A particle in a floor plan of eleven rectangles

A B · · ·
C · · · ·
D E · · F
G H I J K

The columns are 2, 2, 1, 3 and 4 wide, and the rows, from the top, 1, 3, 2 and 1 high. Bound the lowest eigenvalue λ of the continuum −∇² in the lettered region, with ψ = 0 on its walls. How much does λ rise when one rectangle is removed?

Bounds, including those on each rise, are rounded outwards (lower ones down, upper ones up). Gaps and rises come from the printed bounds.

Enlarging the region lowers λ, so the enclosing 12×7 box gives λ ≥ π²(1/144 + 1/49) ≥ 0.2699. Rounding it into a disc of the same area 38 also lowers it (Faber–Krahn), so λ ≥ 2.4048²π/38 ≥ 0.4781. Along a wall-to-wall chord of length ℓ, the kinetic energy is at least π²/ℓ² per unit probability. Summed over the axis-parallel chords through a point, 1/ℓ² is 1/144 + 1/49 = 193/7056 in G; 1/49 + 1/16 = 65/784 in A and D; 1/144 + 1/9 = 17/144 in H and K; 1/16 + 1/9 = 25/144 in E and F; 1/49 + 1/4 = 53/196 in C; 1/144 + 1 = 145/144 in I and J; and no less in B. So λ ≥ 193π²/7056 ≥ 0.2699.

The inscribed 4×3 rectangle DEGH gives λ ≤ 25π²/144 ≤ 1.714. A better trial state mixes the normalized ground states of two rectangles, each extended by zero: u₁ on DEGH (4×3, level 1.714) and u₂ on ACDG (2×7, level 2.669). Where they overlap, (∫uᵢuⱼ, ∫∇uᵢ·∇uⱼ) is (0.298, 0.245) for u₁u₂. These are rounded to the safe side, and ψ = 5u₁ + u₂ has ∫ψ² ≥ 28.98 and ∫|∇ψ|² ≤ 47.969, so λ ≤ 1.656.

Hersch's method gives each shared edge its own number p, and adds p∫ψ² over that edge to the energy on one side and −p∫ψ² on the other, which changes nothing in total. Each rectangle then separates into intervals with these Robin coefficients at their ends (∞ at walls), and λ is at least the lowest rectangle's level. The table gives each interval's two coefficients and its ground state, with rounded constants and coordinates measured within the rectangle, and adds up the exact levels, each rounded down.

rectangle | x ends: ground state | y ends: ground state | level ≥
A | (∞, 2.9): sin(1.35x) | (−1.1, ∞): sinh(0.553(1−y)) | 1.829 − 0.307 = 1.522
B | (−2.9, ∞): sinh(2.90(2−x)) | (∞, ∞): sin(πy) | −8.410 + 9.869 = 1.459
C | (∞, ∞): sin(πx/2) | (−1, 1.1): sinh(1.00(3−y) + 1.5) | 2.467 − 1.000 = 1.467
D | (∞, 0.2): sin(0.895x) | (0.7, 1): cos(0.805y − 0.72) | 0.801 + 0.647 = 1.448
E | (−0.2, ∞): sin(0.632(2−x)) | (0.6, ∞): sin(1.05(2−y)) | 0.399 + 1.093 = 1.492
F | (∞, ∞): sin(πx/4) | (0.3, ∞): sin(0.940(2−y)) | 0.616 + 0.883 = 1.499
G | (∞, 0): sin(πx/4) | (∞, −0.7): sin(0.921y) | 0.616 + 0.847 = 1.463
H | (0, 2.9): cos(0.672x) | (∞, −0.6): sin(1.05y) | 0.451 + 1.108 = 1.559
I | (−2.9, 2.9): exp(−2.9x) | (∞, ∞): sin(πy) | −8.410 + 9.869 = 1.459
J | (−2.9, 0.6): cosh(2.90(3−x) + 0.21) | (∞, ∞): sin(πy) | −8.411 + 9.869 = 1.458
K | (−0.6, ∞): sinh(0.589(4−x)) | (∞, −0.3): sin(1.35y) | −0.348 + 1.829 = 1.481

Hence λ ≥ 1.448, set by D. Subdividing tightens this. Each row below uses the optimal p on its grid for the lower bound, and Rayleigh–Ritz with piecewise biquadratic functions for the upper one. Graded parts grow as 1:3:5:… from both ends.

parts per side | numbers p | functions | lower | upper | gap/upper | time
1 | 11 | 23 | 1.474 | 1.584 | 6.9% | 8 ms
2 equal | 66 | 133 | 1.504 | 1.564 | 3.8% | 20 ms
4 equal | 308 | 617 | 1.529 | 1.558 | 1.9% | 50 ms
8 equal | 1320 | 2641 | 1.542 | 1.556 | 0.90% | 0.2 s
8 graded | 1320 | 2641 | 1.5482 | 1.5542 | 0.39% | 0.2 s
16 graded | 5456 | 10913 | 1.5522 | 1.5540 | 0.12% | 0.7 s

The certificate's 1.448 closes 90% of the gap between Faber–Krahn's 0.4781 and the upper bound 1.5540.

Removing a rectangle can only raise λ. The same method encloses the new level, here for six of the rectangles, favouring the well-occupied ones, beside the (uncertified) probability that each held before. Rises are measured from [1.5522, 1.5540].

removed | probability | lower | upper | rise
B | <0.1% | 1.551 | 1.555 | at most 0.19%
D, which cuts off ABC | 47% | 1.703 | 1.705 | 9.5% to 9.9%
E | 33% | 1.703 | 1.705 | 9.5% to 9.9%
G | 8.0% | 1.703 | 1.705 | 9.5% to 9.9%
H, which cuts off FIJK | 7.6% | 1.703 | 1.705 | 9.5% to 9.9%
I, which cuts off FJK | <0.1% | 1.557 | 1.561 | 0.19% to 0.57%